Quantum Max Cut on a graph with 9 vertices and 14 edges

On 9 qubits, hᵢⱼ = (1 − SWAPᵢⱼ)/2 projects on a singlet. Bound the top eigenvalue λ of Σ hᵢⱼ over the 14 edges 1–2, 1–3, 1–8, 2–3, 2–9, 3–4, 3–5, 4–5, 4–7, 5–6, 6–7, 6–9, 7–8, 8–9.

Bounds are rounded outwards (lower ones down, upper ones up). Percentages come from the printed bounds, and the share of λ that the matching achieves is rounded down.

Any state's score bounds λ from below. A maximum cut, {1,3,5,7,9} | {2,4,6,8}, misses 1–3, 3–5, and scores 12/2 as a product state. Singlets on the matching 1–8, 2–9, 4–7, 5–6 leave 1/4 on the other edges, and score 4 + 10/4 = 6.5.

From above, a star of d edges has Σh ≤ (d+1)/2, so the positive parts of 2⟨h⟩ − 1 form a fractional matching. Its dual, yᵢ + yⱼ ≥ 1 with y = 1/2 on every vertex, gives λ ≤ (14 + 4.5)/2 = 9.25.

Squares of Hermitian operators are nonnegative, and expand by h² = h and {hᵢⱼ, hᵢₖ} = (hᵢⱼ + hᵢₖ − hⱼₖ)/2. Images are under the 4 symmetries generated by (1 2)(4 5)(6 7)(8 9) and (1 4)(2 5)(6 9)(7 8).
  (9 − 7h₁₈ − 3(h₇₈ + h₈₉))² = 81 − 56h₁₈ − 30(h₇₈ + h₈₉) − 10.5(h₁₇ + h₁₉) − 4.5h₇₉, weight 1, 4 images
  (3 − 2(h₁₂ + h₁₃ + h₂₃))² = 9 − 6(h₁₂ + h₁₃ + h₂₃), weight 10, 2 images
The weighted sum is ≥ 0, with constant 4×81 + 2×10×9 = 504. Dropping non-edges, each coefficient of −h should reach 60:
  1–2, 4–5: 10×6 = 60
  1–3, 2–3, 3–4, 3–5: 10×6 = 60
  1–8, 2–9, 4–7, 5–6: 56, short by 4 each
  6–7, 8–9: 2×30 = 60
  6–9, 7–8: 2×30 = 60
Since h ≤ 1, λ ≤ (504 + 16)/60 < 8.6667.

Diagonalization certifies 7.91285 ≤ λ ≤ 7.91286. Measured from the lower end, the stars are 17% off and these squares 9.5%. At level k of a hierarchy, a semidefinite program finds the best sum of squares of degree-k polynomials in Paulis or swaps:
  Pauli level 1 (12 moments): λ ≤ 11.5300, 46% off
  swap level 1 (120 moments): λ ≤ 8.1558, 3.1% off
  Pauli level 2 (120 moments): λ ≤ 8.0576, 1.8% off
  swap level 1 plus products of two edges (399 moments, 0.4 s): λ ≤ 7.91286, <0.001% off

Uncertified ⟨h⟩ at swap level 1 (in brackets, the top eigenstate), for one edge of each symmetry class: 0.56 (0.72) on 1–2, 0.44 (0.32) on 1–3, 0.72 (0.71) on 1–8, 0.60 (0.64) on 6–7, 0.60 (0.52) on 6–9. The relaxation puts 12.216 on the 36 pairs within {1…9}, where a total spin ≥ 1/2 allows (9 − 1)(9 + 3)/8 = 12. That constraint alone gives 8.0976, closing 24% of the gap.

Total spin 9/2 scores 0. For each lower total spin S, the top eigenvalue, and its bound from swap level 1 with ⟨hS²⟩ = S(S+1)⟨h⟩ imposed:
  S = 7/2, irrep [8,1], dimension 9 − 1 = 8: x/2 ≈ 2.809, where x² − 9x + 19 = 0; bound 2.891
  S = 5/2, irrep [7,2], dimension 36 − 9 = 27: 5.237; bound 5.414
  S = 3/2, irrep [6,3], dimension 84 − 36 = 48: 6.930; bound 7.166
  S = 1/2, irrep [5,4], dimension 126 − 84 = 42: 7.913; bound 8.092
Only S = 1/2 has a bound reaching λ.

By the printed squares alone, the matching achieves 6.5/8.6667 ≥ 74.9% of λ.